Bounds on the width of the lowest band of a planar rotor in the potential 4 cos φ − 12 cos 4φ

A planar rotor has H = (n − g)² + V in units of its rotational constant, with V = 4 cos φ − 12 cos 4φ and n = −i d/dφ on functions of period 2π. A flux of g quanta threads its ring. Bound the width of the lowest band, Δ, which is the ground energy at g = ½ minus that at g = 0.

Bounds, including derived ones, are rounded outwards (lower ones down, upper ones up). The relative width of Δ's interval comes from the printed numbers.

Gauging g away makes ψ periodic at g = 0 and antiperiodic at g = ½. Let E₀ be the lowest periodic level, and E₊ and E₋ the lowest even and odd antiperiodic ones, so that Δ = min(E₊, E₋) − E₀. In z = cos φ, V = −96z⁴ + 96z² + 4z − 12. Each of these states has the sign of a known function G, so μₜ = ∫zᵗ Gψ dφ are moments of a positive measure (Handy and Bessis). Write (H − E)Gh = GR, with primes for d/dz. Then ∫GRψ = 0 for h = zᵗ is their recursion, and their Hankel minors are nonnegative.
For E₀, with G = 1 and μ₀ = 1:
  R = (z² − 1)h″ + zh′ + (−96z⁴ + 96z² + 4z − 12 − E)h
  −96μₜ₊₄ + 96μₜ₊₂ + 4μₜ₊₁ + [(t² − 12) − E]μₜ − t(t − 1)μₜ₋₂ = 0
  μ₄ = (−12 − E + 4μ₁ + 96μ₂)/96
  μ₅ = (−11μ₁ − Eμ₁ + 4μ₂ + 96μ₃)/96
  μ₆ = (−14 − E + 4μ₁ + 88μ₂ − Eμ₂ + 4μ₃)/96
  μ₂μ₄ − μ₃² = (−12μ₂ − Eμ₂ + 4μ₁μ₂ + 96μ₂² − 96μ₃²)/96 ≥ 0
For E₊, with G = cos(φ/2) and μ₀ = 1:
  R = (z² − 1)h″ + (2z − 1)h′ + (−96z⁴ + 96z² + 4z − 11.75 − E)h
  −96μₜ₊₄ + 96μₜ₊₂ + 4μₜ₊₁ + [0.25(4t² + 4t − 47) − E]μₜ − tμₜ₋₁ − t(t − 1)μₜ₋₂ = 0
  μ₄ = (−47 − 4E + 16μ₁ + 384μ₂)/384
  μ₅ = (−4 − 39μ₁ − 4Eμ₁ + 16μ₂ + 384μ₃)/384
  μ₆ = (−55 − 4E + 8μ₁ + 361μ₂ − 4Eμ₂ + 16μ₃)/384
  μ₂μ₄ − μ₃² = (−47μ₂ − 4Eμ₂ + 16μ₁μ₂ + 384μ₂² − 384μ₃²)/384 ≥ 0
For E₋, with G = sin(φ/2) and μ₀ = 1:
  R = (z² − 1)h″ + (2z + 1)h′ + (−96z⁴ + 96z² + 4z − 11.75 − E)h
  −96μₜ₊₄ + 96μₜ₊₂ + 4μₜ₊₁ + [0.25(4t² + 4t − 47) − E]μₜ + tμₜ₋₁ − t(t − 1)μₜ₋₂ = 0
  μ₄ = (−47 − 4E + 16μ₁ + 384μ₂)/384
  μ₅ = (4 − 39μ₁ − 4Eμ₁ + 16μ₂ + 384μ₃)/384
  μ₆ = (−55 − 4E + 24μ₁ + 361μ₂ − 4Eμ₂ + 16μ₃)/384
  μ₂μ₄ − μ₃² = (−47μ₂ − 4Eμ₂ + 16μ₁μ₂ + 384μ₂² − 384μ₃²)/384 ≥ 0

An h with R > 0 contradicts this, and so excludes E. For G = 1 and E = −6,
  h = −z⁸ + 20z⁷ − 10z⁶ − 25z⁵ + 20z⁴ + 13z³ − 15.4z² − 1.9z + 4.62
  h′ = −8z⁷ + 140z⁶ − 60z⁵ − 125z⁴ + 80z³ + 39z² − 30.8z − 1.9
  h″ = −56z⁶ + 840z⁵ − 300z⁴ − 500z³ + 240z² + 78z − 30.8
  R = 96z¹² − 1920z¹¹ + 864z¹⁰ + 4316z⁹ − 2858z⁸ − 2828z⁷ + 3054.4z⁶ + 195.4z⁵ − 1369.92z⁴ + 295z³ + 226.72z² − 50.02z + 3.08
R is positive for −1 < z < 1, with minimum 0.071 at z ≈ −0.962. Here h changes sign at z ≈ −0.708. Kept only where h < 0, so that hR < 0, the test function is a trial state of energy below E, so E₀ < −6.
For G = sin(φ/2) and E = −7.7,
  h = z⁸ − 2z⁶ + 1.9z⁴ + 0.1z³ − 0.7z² + 0.09z + 0.2145
  h′ = 8z⁷ − 12z⁵ + 7.6z³ + 0.3z² − 1.4z + 0.09
  h″ = 56z⁶ − 60z⁴ + 22.8z² + 0.6z − 1.4
  R = −96z¹² + 288z¹⁰ + 4z⁹ − 306.45z⁸ − 9.6z⁷ + 117.7z⁶ − 3.44z⁵ + 2.913z⁴ + 14.235z³ − 2.913z² − 1.3265z + 0.621275
R is positive for −1 < z < 1, with minimum 0.0024 at z ≈ −0.895. As h > 0 too, the local energy E + R/h exceeds E, and E₋ > −7.7 (Barta).
The table has the best bounds found as more moments are used, each with an exactly checked h. Diagonalization guides the search for E.

moments up to | E₀ | E₊ | E₋ | Δ | seconds
z⁴ | [−16.03, 14.87] | [−15.83, 15.11] | [−15.79, 15.19] | ≤ 31.2 | 0.1
z⁶ | [−14.37, 9.71] | [−12.50, 11.49] | [−12.27, 9.59] | ≤ 24.0 | 0.1
z⁸ | [−9.76, 2.51] | [−5.96, 2.82] | [−9.56, 4.46] | ≤ 12.6 | 0.1
z¹⁰ | [−8.85, −1.63] | [−5.18, −1.72] | [−8.32, −5.70] | ≤ 3.15 | 0.1
z¹² | [−7.66, −6.41] | [−3.91, −2.71] | [−7.56, −6.70] | ≤ 0.96 | 0.2
z¹⁶ | [−7.272, −7.215] | [−3.492, −3.427] | [−7.262, −7.225] | ≤ 0.047 | 0.2
z²⁰ | [−7.2452, −7.2435] | [−3.4607, −3.4586] | [−7.24482, −7.24386] | ≤ 0.00134 | 0.3
z²⁴ | [−7.244376, −7.244345] | [−3.459614, −3.459575] | [−7.244364, −7.244347] | ≤ 0.000029 | 0.5
z²⁸ | [−7.24436058, −7.24436021] | [−3.45959441, −3.45959393] | [−7.24435619, −7.24435599] | [0.00000402, 0.00000459] | 0.7
z³² | [−7.2443603947, −7.2443603913] | [−3.4595941635, −3.4595941592] | [−7.2443560941, −7.2443560924] | [0.0000042972, 0.0000043023] | 1

The last interval for Δ has a width of 0.0012 times its midpoint. At g = ½ the ground state is odd about φ = 0 in this gauge, and the first excitation energy lies in [3.7847619289, 3.7847619349].

The same method gives Δ as the moment of inertia is scaled, with V and the unit of energy kept. The factors 2 and 3 were not tried, as diagonalization gives too small a Δ there.

factor | Δ
0.5 | [0.0028619, 0.0028640]
1 | [0.0000042972, 0.0000043023]